A two-dimensional donor with Rashba coupling

In effective atomic units, H = ½p² + (σ_xp_y − σ_yp_x) − 1/r, with Pauli matrices σ. Enclose E, the second level with J_z = L_z + σ_z/2 = 1/2, in the 2D continuum.

Bounds are rounded outwards (lower ones down, upper ones up), and each ε up to which W ≥ 0 is proved is rounded down. Gaps and percentages come from the printed numbers.

Without the attraction, H₀ has the lowest band ½p² − √(p_y² + p_x²). Its minimum is at |p| = 1, where the energy is E₀ = −1²/2 = −0.5.

Giving 0.195p² to the attraction puts its second level in this sector, n = 3/2, at −(2/9)/0.39. Then the band of H₀ − 0.195p² starts at −1²/1.22 = −50/61. Together, E ≥ −1.3895.

To prove E ≥ ε, show that H − ε has at most one negative eigenvalue. For a share t of the kinetic energy, write H − ε = [t(p² + λ²)/2 − 1/r] + W. The bracket is diagonal in the Sturmians, which are Coulomb functions with the common exponent λ and ⟨1/r⟩ = 1. Its entries are tλn − 1, with n = radial nodes + |m| + ½, so only the first few are negative. If W ≥ 0, then W ≥ WP(PWP)⁻¹PW for any projector P (Aronszajn), and with P on a few Sturmians that leaves a finite matrix.

Now P takes all Sturmians with n ≤ N. The upper bound is Rayleigh–Ritz's in the same shells, with its own λ, and both are checked in interval arithmetic.
N | functions | λ | t | lower | upper | gap/binding | seconds, given λ
3/2 | 3 | 1.5 | 0.33 | −1.12 | −0.22 | 2.6 | 0.008
5/2 | 5 | 1.4 | 0.28 | −0.97 | −0.69 | 0.81 | 0.008
9/2 | 9 | 1.4 | 0.225 | −0.868 | −0.828 | 0.12 | 0.009
13/2 | 13 | 1.4 | 0.215 | −0.8492 | −0.8450 | 0.012 | 0.01
19/2 | 19 | 1.4 | 0.214 | −0.847166 | −0.847067 | 2.9e-4 | 0.01
27/2 | 27 | 1.4 | 0.214 | −0.84712320 | −0.84712268 | 1.5e-6 | 0.01
39/2 | 39 | 1.4 | 0.21 | −0.84712299281 | −0.84712299264 | 4.9e-10 | 0.009
The binding energy obeys 0.34712299264 ≤ E₀ − E ≤ 0.34712299281, and relative gaps use its lower end. The earlier lower bound falls short of the best upper one by 156% (shared kinetic energy).

At N = 19/2 and λ = 1.4, a small t leaves more Sturmians with tλn < 1, and a large t makes W ≥ 0 fail sooner:
t | 1/(tλ) | W ≥ 0 is proved up to ε = | lower
0.02 | 35.7 | −0.5299 | none found
0.05 | 14.3 | −0.5754 | none found
0.1 | 7.14 | −0.6536 | −0.84772
0.214 | 3.34 | −0.8459 | −0.847166
0.42 | 1.70 | −1.2737 | −1.274

The best Ritz function's moments (uncertified) are ⟨1/r⟩ ≈ 0.596, ⟨r⟩ ≈ 2.30, ⟨σ_xp_y − σ_yp_x⟩ ≈ −1.10 and ⟨σ_z⟩ ≈ 0.0984. The weights of abs(m) = 0 and 1 are 0.5492 and 0.4508.

Other levels, bounded the same way:
sector | level | lower | upper | level − E ≥ | ≤
J_z = 3/2 | 1 | −1.08114 | −1.08113 | −0.23402 | −0.23400
J_z = 5/2 | 1 | −0.84518 | −0.84516 | 0.00194 | 0.00197
J_z = 1/2 | 1 | −2.88286 | −2.88284 | −2.03574 | −2.03571

Varying a factor on the coupling:
factor | E₀ | binding at least | at most
0.3 | −0.045 | 0.25399 | 0.25400
0.7 | −0.245 | 0.31321 | 0.31323
1 | −0.5 | 0.34712 | 0.34713
1.4 | −0.98 | 0.38022 | 0.38023